Anticommuting sets for ten Majorana fermions with six couplings

The γᵢ are Hermitian, with γᵢγⱼ + γⱼγᵢ = 2δᵢⱼ, and act on 32 states, of both fermion parities. A string is a Hermitian product such as iγ₁γ₂, and squares to 1. Enclose the lowest eigenvalue E₀ of
  (a) H = iγ₁γ₆ + 2iγ₅γ₇ − γ₁γ₆γ₇γ₉ + γ₂γ₃γ₈γ₉ − 2γ₂γ₄γ₆γ₁₀ − γ₄γ₅γ₇γ₈
  (b) H = −iγ₁γ₆ − iγ₅γ₇ + γ₁γ₆γ₇γ₉ − 2γ₂γ₃γ₈γ₉ + γ₂γ₄γ₆γ₁₀ − γ₄γ₅γ₇γ₈
  (c) H = iγ₁γ₆ + iγ₅γ₇ + γ₁γ₆γ₇γ₉ − γ₂γ₃γ₈γ₉ + γ₂γ₄γ₆γ₁₀ + γ₄γ₅γ₇γ₈

Bounds are rounded outwards (lower ones down, upper ones up). Percentages come from the rounded numbers as printed.

(a) Giving each term its own lowest eigenvalue, E₀ ≥ −8. These terms anticommute:
  iγ₁γ₆ with γ₂γ₄γ₆γ₁₀
  iγ₅γ₇ with γ₁γ₆γ₇γ₉
  γ₁γ₆γ₇γ₉ with γ₂γ₃γ₈γ₉, γ₂γ₄γ₆γ₁₀, γ₄γ₅γ₇γ₈
  γ₂γ₃γ₈γ₉ with γ₂γ₄γ₆γ₁₀, γ₄γ₅γ₇γ₈
  γ₂γ₄γ₆γ₁₀ with γ₄γ₅γ₇γ₈
A sum Σ aP of mutually anticommuting strings squares to Σ a², so it is at least −√(Σ a²). Splitting the terms into such groups,
  −γ₄γ₅γ₇γ₈ − γ₁γ₆γ₇γ₉ + γ₂γ₃γ₈γ₉ − 2γ₂γ₄γ₆γ₁₀ ≥ −√(1 + 1 + 1 + 4) = −√7
  iγ₁γ₆ + 2iγ₅γ₇ ≥ −3 (term by term)
and E₀ ≥ −3 − √7 ≥ −5.6458.

Putting a = ⟨P⟩ gives Σ⟨P⟩² ≤ 1 on any such set. These inequalities can be added with weights, even where the sets overlap. The weighted sets
  3 × {iγ₅γ₇, γ₁γ₆γ₇γ₉}
  2 × {iγ₁γ₆, γ₂γ₄γ₆γ₁₀}
  3 × {γ₁γ₆γ₇γ₉, γ₂γ₃γ₈γ₉, γ₂γ₄γ₆γ₁₀, γ₄γ₅γ₇γ₈}
add up to 2⟨iγ₁γ₆⟩² + 3⟨iγ₅γ₇⟩² + 6⟨γ₁γ₆γ₇γ₉⟩² + 3⟨γ₂γ₃γ₈γ₉⟩² + 5⟨γ₂γ₄γ₆γ₁₀⟩² + 3⟨γ₄γ₅γ₇γ₈⟩² ≤ 8. By Cauchy–Schwarz, with each squared coupling divided by its coefficient in that sum,
  ⟨H⟩² ≤ 8·(1/2 + 4/3 + 1/6 + 1/3 + 4/5 + 1/3) = 416/15,
so E₀ ≥ −5.2663.

For an upper bound, start from the uniform mixture with iγ₁γ₆ = iγ₅γ₇ = γ₂γ₃γ₈γ₉ = −1. With c = cos θ and s = sin θ, U = exp(iθG/2) has U†PU = cP + i·sPG if P anticommutes with G. Apply U in turn for
  G = γ₁γ₂γ₄γ₁₀, c₁ = 21/29, s₁ = 20/29
  G = iγ₂γ₃γ₄γ₅γ₇γ₉, c₂ = 21/29, s₂ = 20/29
  G = γ₁γ₅γ₆γ₉, c₃ = 40/41, s₃ = −9/41
Only products of the fixed strings have nonzero means in the starting state, so ⟨iγ₁γ₆⟩ = −c₁ = −21/29, ⟨iγ₅γ₇⟩ = −c₃ = −40/41, ⟨γ₁γ₆γ₇γ₉⟩ = −s₃ = 9/41, ⟨γ₂γ₃γ₈γ₉⟩ = −c₁c₂c₃ = −17640/34481, ⟨γ₂γ₄γ₆γ₁₀⟩ = s₁c₃ = 800/1189, ⟨γ₄γ₅γ₇γ₈⟩ = c₁s₂c₃ = 16800/34481. This gives ⟨H⟩ = −21/29 + 2·(−40/41) − 9/41 − 17640/34481 − 2·(800/1189) − 16800/34481 ≤ −5.2393.

Hence −5.2663 ≤ E₀ ≤ −5.2393, a gap of 0.52% of the trial energy's depth below the spectrum's mean (at 0). Numerically (uncertified) E₀ ≈ −5.2520, so the lower bound has 53% of the slack.

(b) Term by term, E₀ ≥ −7. Grouping the terms,
  −γ₄γ₅γ₇γ₈ + γ₁γ₆γ₇γ₉ − 2γ₂γ₃γ₈γ₉ + γ₂γ₄γ₆γ₁₀ ≥ −√(1 + 1 + 4 + 1) = −√7
  −iγ₁γ₆ − iγ₅γ₇ ≥ −2 (term by term)
and E₀ ≥ −2 − √7 ≥ −4.6458.

The weighted sets
  3 × {iγ₅γ₇, γ₁γ₆γ₇γ₉}
  3 × {iγ₁γ₆, γ₂γ₄γ₆γ₁₀}
  7 × {γ₁γ₆γ₇γ₉, γ₂γ₃γ₈γ₉, γ₂γ₄γ₆γ₁₀, γ₄γ₅γ₇γ₈}
add up to 3⟨iγ₁γ₆⟩² + 3⟨iγ₅γ₇⟩² + 10⟨γ₁γ₆γ₇γ₉⟩² + 7⟨γ₂γ₃γ₈γ₉⟩² + 10⟨γ₂γ₄γ₆γ₁₀⟩² + 7⟨γ₄γ₅γ₇γ₈⟩² ≤ 13. By Cauchy–Schwarz,
  ⟨H⟩² ≤ 13·(1/3 + 1/3 + 1/10 + 4/7 + 1/10 + 1/7) = 2158/105,
so E₀ ≥ −4.5335.

For an upper bound, start from the uniform mixture with iγ₁γ₆ = iγ₅γ₇ = γ₂γ₃γ₈γ₉ = 1. Apply U in turn for
  G = iγ₂γ₃γ₄γ₅γ₇γ₉, c₁ = 15/17, s₁ = −8/17
  G = γ₁γ₅γ₆γ₉, c₂ = 24/25, s₂ = −7/25
  G = γ₁γ₂γ₄γ₁₀, c₃ = 24/25, s₃ = 7/25
Then ⟨iγ₁γ₆⟩ = c₃ = 24/25, ⟨iγ₅γ₇⟩ = c₂ = 24/25, ⟨γ₁γ₆γ₇γ₉⟩ = s₂c₃ = −168/625, ⟨γ₂γ₃γ₈γ₉⟩ = c₁c₂c₃ = 1728/2125, ⟨γ₂γ₄γ₆γ₁₀⟩ = −s₃ = −7/25, ⟨γ₄γ₅γ₇γ₈⟩ = −s₁c₂c₃ = 4608/10625. This gives ⟨H⟩ = −24/25 − 24/25 − 168/625 − 2·(1728/2125) − 7/25 − 4608/10625 ≤ −4.5288.

Hence −4.5335 ≤ E₀ ≤ −4.5288, a gap of 0.10% of the trial energy's depth below the spectrum's mean (at 0). Numerically E₀ ≈ −4.53159, so the upper bound has 59% of the slack.

(c) Term by term, E₀ ≥ −6. Grouping the terms,
  γ₄γ₅γ₇γ₈ + γ₁γ₆γ₇γ₉ − γ₂γ₃γ₈γ₉ + γ₂γ₄γ₆γ₁₀ ≥ −√(1 + 1 + 1 + 1) = −2
  iγ₁γ₆ + iγ₅γ₇ ≥ −2 (term by term)
and E₀ ≥ −4.

The weighted sets
  2 × {iγ₅γ₇, γ₁γ₆γ₇γ₉}
  2 × {iγ₁γ₆, γ₂γ₄γ₆γ₁₀}
  3 × {γ₁γ₆γ₇γ₉, γ₂γ₃γ₈γ₉, γ₂γ₄γ₆γ₁₀, γ₄γ₅γ₇γ₈}
add up to 2⟨iγ₁γ₆⟩² + 2⟨iγ₅γ₇⟩² + 5⟨γ₁γ₆γ₇γ₉⟩² + 3⟨γ₂γ₃γ₈γ₉⟩² + 5⟨γ₂γ₄γ₆γ₁₀⟩² + 3⟨γ₄γ₅γ₇γ₈⟩² ≤ 7. By Cauchy–Schwarz,
  ⟨H⟩² ≤ 7·(1/2 + 1/2 + 1/5 + 1/3 + 1/5 + 1/3) = 217/15,
so E₀ ≥ −3.8036.

For an upper bound, start from the uniform mixture with iγ₁γ₆ = iγ₅γ₇ = iγ₄γ₈ = −1. Apply U in turn for
  G = iγ₂γ₃γ₄γ₅γ₇γ₉, c₁ = 21/29, s₁ = −20/29
  G = γ₁γ₂γ₄γ₁₀, c₂ = 12/13, s₂ = −5/13
  G = γ₁γ₅γ₆γ₉, c₃ = 12/13, s₃ = 5/13
Then ⟨iγ₁γ₆⟩ = −c₂ = −12/13, ⟨iγ₅γ₇⟩ = −c₃ = −12/13, ⟨γ₁γ₆γ₇γ₉⟩ = −s₃ = −5/13, ⟨γ₂γ₃γ₈γ₉⟩ = −s₁c₂c₃ = 2880/4901, ⟨γ₂γ₄γ₆γ₁₀⟩ = s₂c₃ = −60/169, ⟨γ₄γ₅γ₇γ₈⟩ = −c₁c₂c₃ = −3024/4901. This gives ⟨H⟩ = −12/13 − 12/13 − 5/13 − 2880/4901 − 60/169 − 3024/4901 = −1429/377 ≤ −3.7904.

Hence −3.8036 ≤ E₀ ≤ −3.7904, a gap of 0.35% of the trial energy's depth below the spectrum's mean (at 0). Numerically E₀ ≈ −3.7979, so the upper bound has 57% of the slack.